Three electrons on a sphere around a monopole

Three electrons move on a continuous sphere of radius R = 2 bohr, pierced evenly by five flux quanta (all Landau levels, no Zeeman term). In units of R and ħ²/mR², and with kinetic momenta π, H = Σ½πᵢ² + ΣV over three pairs, with V = 2/r along the chord r. E is the lowest level with S = 1/2, L = 13/2.

Bounds are rounded outwards (lower ones down, upper ones up). Gaps come from the printed numbers.

Shells l = 5/2, 7/2, 9/2, 11/2, … have energies 1.25, 4.75, 9.25, 14.75, … This symmetry first occurs in the configuration (5/2)³, and has 1, 3, 4, 4, 2, 10, 5, … multiplets at kinetic energies 3.75, 7.25, 10.75, 11.75, 14.25, 15.25, 17.25, … So r ≤ 2 gives E ≥ 3.75 + 3 × 1 = 6.75.

In Legendre polynomials 1/r = ΣPₖ and r = 4/3 − (4/5)P₁ − (4/21)P₂ − (4/45)P₃ − (4/77)P₄ − … By exchange symmetry and angular momentum J, that state and the first of some other symmetries have these numbers of pairs.
pair | J | ⟨1/r⟩ = ⟨P₀⟩ + ⟨P₁⟩ + … | ⟨r⟩ | S = 1/2, L = 13/2 | S = 1/2, L = 11/2 | S = 3/2, L = 9/2 | S = 1/2, L = 9/2
(5/2)², antisymmetric | 2 | 1 − 23/49 + 1/28 + 29/588 − 1/84 + … = 325/539 | 1700/1001 | 0 | 0 | 9/14 | 33/28
(5/2)², antisymmetric | 4 | 1 + 5/49 − 5/28 − 95/1764 − 1/252 + … = 4199/4851 | 1292/1001 | 3/2 | 3/2 | 33/14 | 9/28
(5/2)², symmetric | 3 | 1 − 11/49 − 29/196 + 79/1764 + 19/1764 + … = 1105/1617 | 1.5366 | 0 | 13/18 | 0 | 5/12
(5/2)², symmetric | 5 | 1 + 25/49 + 25/196 + 25/1764 + 1/1764 + … = 4199/2541 | 0.89959 | 3/2 | 7/9 | 0 | 13/12
For S = 1/2, L = 13/2, first order is 3.75 + 2 × (1.2984 + 2.4787), so E ≤ 11.305. Bazley's V ≥ Π(ΠV⁻¹Π)⁻¹Π, with Π projecting on this configuration, puts 1/⟨r⟩ for ⟨1/r⟩, giving 3.75 + 2 × (1.1622 + 1.6674) ≈ 9.409, but the untouched levels start at 7.25, so only that much is proved.

Projecting V + c on all products under a kinetic cut leaves the others above cut − 3c. For example 1/(V + 11.7) ≈ 0.0740 − 0.00833P₁ − 0.00655P₂ − 0.00534P₃ − … Against Rayleigh–Ritz there, relative to the Coulomb shift 6.24:
cut | multiplets | c | lower | upper | gap | time
10.75 | 4 | 0.2 | 9.660 | 10.247 | 9.4% | 10 ms
15.25 | 14 | 1.7 | 9.838 | 10.079 | 3.9% | 30 ms
19.75 | 35 | 3.2 | 9.884 | 10.034 | 2.4% | 50 ms
25.25 | 73 | 5 | 9.908 | 10.016 | 1.7% | 0.13 s
33.25 | 147 | 7.7 | 9.929 | 10.001 | 1.2% | 0.22 s
45.25 | 311 | 11.7 | 9.942 | 9.994 | 0.83% | 2.2 s
At the last cut c = 0 would give 9.909. Altogether 9.942 ≤ E ≤ 9.994. In the trial state's main configurations, the projected (and trial) state has weight 0.809 (0.792) in (5/2)³, 0.172 (0.185) in (5/2)²(7/2), 0.009 (0.011) in (5/2)(7/2)², 0.004 (0.005) in (5/2)²(9/2) and 0.002 (0.003) in (5/2)(7/2)(9/2), and its pairs average P₁ ≈ 0.081 (0.074), P₂ ≈ −0.131 (−0.136) and P₃ ≈ −0.030 (−0.033).

The same method encloses those other symmetries' lowest levels.
symmetry | first in | first order | lowest level | against E
S = 1/2, L = 11/2 | (5/2)³ | 3.75 + 2 × (1.2984 + 0.4935 + 1.2853) ≈ 9.904 | [9.113, 9.147] | 0.795 to 0.881 below
S = 3/2, L = 9/2 | (5/2)³ | 3.75 + 2 × (0.3876 + 2.0403) ≈ 8.606 | [8.4168, 8.4196] | 1.5224 to 1.5772 below
S = 1/2, L = 9/2 | (5/2)³ | 3.75 + 2 × (0.7106 + 0.2782 + 0.2847 + 1.7902) ≈ 9.877 | [9.037, 9.092] | 0.850 to 0.957 below